¹⁸⁷Pb in the i13/2–p3/2–f5/2–p1/2 shell model with pairing and quadrupole forces, spin 1/2

¹⁸⁷Pb is modelled as five neutrons outside an inert ¹⁸²Pb core, in the finite basis of the orbits 0i13/2, 2p3/2, 1f5/2 and 2p1/2 at ε = 0, 0.7, 1 and 1.6 MeV. They interact only through pairing of time-reversed states, with G = 0.07 MeV (so that a J = 0 pair in one orbit gains (j + ½)G), and the force −0.006 MeV·(r₁r₂/b²)² P₂(cos θ₁₂) between distinct nucleons, for oscillator orbitals of length b. Bound E, the lowest of the 89 levels with spin I = 1/2 and either parity.

Bounds are rounded outwards (lower ones down, upper ones up). Gaps come from the printed numbers, and each set of other percentages is rounded to sum to 100%, counting any unlisted rest.

Some diagonal elements of the interaction V, in MeV:
i13/2–i13/2, J = 0, 2, 4, 6, 8, 10, 12: −0.57, −0.07, −0.04, 0.002, 0.03, 0.04, −0.004
i13/2–p3/2, J = 5…8: −0.04, 0.02, 0.03, −0.02
i13/2–f5/2, J = 4…9: −0.05, −0.01, 0.02, 0.04, 0.02, −0.03
p3/2–p3/2, J = 0, 2: −0.19, 0.03
p3/2–f5/2, J = 1…4: −0.04, −0.002, 0.04, −0.01
f5/2–f5/2, J = 0, 2, 4: −0.27, −0.01, 0.03
Between J = 0 pairs in i13/2, p3/2, f5/2, p1/2, V ≈ [−0.57, −0.26, −0.32, −0.19; −0.26, −0.19, −0.19, −0.17; −0.32, −0.19, −0.27, −0.20; −0.19, −0.17, −0.20, −0.07].

Average over all determinants of (i13/2)⁵. Pair counts times means of the unrounded V are 10·0.001 for i13/2–i13/2. With Σε = 0, this centroid, taken without regard to spin, is 0.01.

H is the sum over 10 pairs of V + (ε₁ + ε₂)/4, whose lowest eigenvalues are at least −0.839 (J = 0⁺), −0.069 (J = 2⁺), −0.037 (J = 4⁺) and −0.005 (J = 12⁺). So E ≥ 10·(−0.839) ≥ −8.39. By Sasaki's bound one pair state holds at most (5 − 1)/2 = 2 pairs, so filling the multiplets gives E ≥ 2·(−0.839) + 8·(−0.069) ≥ −2.23.

Minimizing ⟨H⟩ over two-body density matrices that obey necessary conditions gives a lower bound. Coupled to good angular momentum, the matrix has 67 entries, with ⟨I²⟩ = 3/4. D, Q and G require ⟨O†O⟩ ≥ 0 for O = aa, a†a† and a†a, and T1 and T2 require ⟨O†O + OO†⟩ ≥ 0 for a†a†a† and a†a†a, in blocks labelled by the rank and parity of O. Where a row's optimum clearly violates a block not yet imposed, one is named.
conditions | blocks, largest size | E ≥ | gap | violated eigenvalue | time
D | 15, 6 | −5.22 | 509% | G(1⁺): −0.48 | 20 ms
DQ | 30, 6 | −5.22 | 509% | G(1⁺): −0.48 | 40 ms
DG | 35, 9 | −1.40 | 134% | T2(7/2⁺): −0.14 | 70 ms
DQG | 50, 9 | −1.40 | 134% | T2(7/2⁺): −0.14 | 0.1 s
+T1 | 80, 16 | −1.40 | 134% | T2(7/2⁺): −0.14 | 0.2 s
+T2 | 115, 50 | −1.32 | 126% | – | 1 s
From above, diagonalization in the better parity sector (1,952 states, 0.3 s) gives −0.03. So −1.32 ≤ E ≤ −0.03 MeV, with the lower bound from the +T2 row, whose own certificate isn't printed. Gaps to that upper bound are shares of 1.02 MeV, the depth of V's lowest eigenvalue.

In the trial state, the DQG certificate's squares make up its gap of 1.37 MeV (G 81%, D 19%). Of its 20 G blocks, these matter most. Listed, from unrounded values, are the lowest eigenvalue at the DQ optimum, the MeV lost if the block is dropped, its squares' value in the trial state, and the main transitions in its leading square.
block | eigenvalue | loss | value | transitions
(5⁺) | −0.46 | 0.0075 | 0.32 | 100% i13/2→i13/2
(1⁺) | −0.48 | 0.0072 | <0.001 | 79% f5/2→f5/2, 11% p3/2→p3/2
(7⁺) | −0.32 | 0.0068 | 0.16 | 100% i13/2→i13/2

The orbits' occupations (uncertified), and the number of pairs in the fullest J = 0 state:
optimum | i13/2 | p3/2 | f5/2 | p1/2 | pairs
DQ | 3.54 | 0.64 | 0.63 | 0.18 | 6.52
DQG | 4.75 | 0.12 | 0.11 | 0.02 | 1.95
+T1 | 4.75 | 0.12 | 0.11 | 0.02 | 1.95
+T2 | 4.73 | 0.14 | 0.11 | 0.02 | 2.00
diagonalization | 5.00 | 0 | 0 | 0 | 0

The lowest level of each of these spins, with the same H, has these two lower bounds and upper bound:
I | DQG | +T2 | E ≤
1/2 | −1.40 | −1.32 | −0.03
3/2 | −1.39 | −1.31 | −0.41
5/2 | −1.38 | −1.30 | −0.32
7/2 | −1.37 | −1.28 | −0.32
9/2 | −1.35 | −1.26 | −0.42
11/2 | −1.33 | −1.23 | −0.47
13/2 | −1.31 | −1.20 | −0.93
These figures can't order I = 1/2, 3/2, 5/2, 7/2, 9/2 or 11/2 against I = 13/2.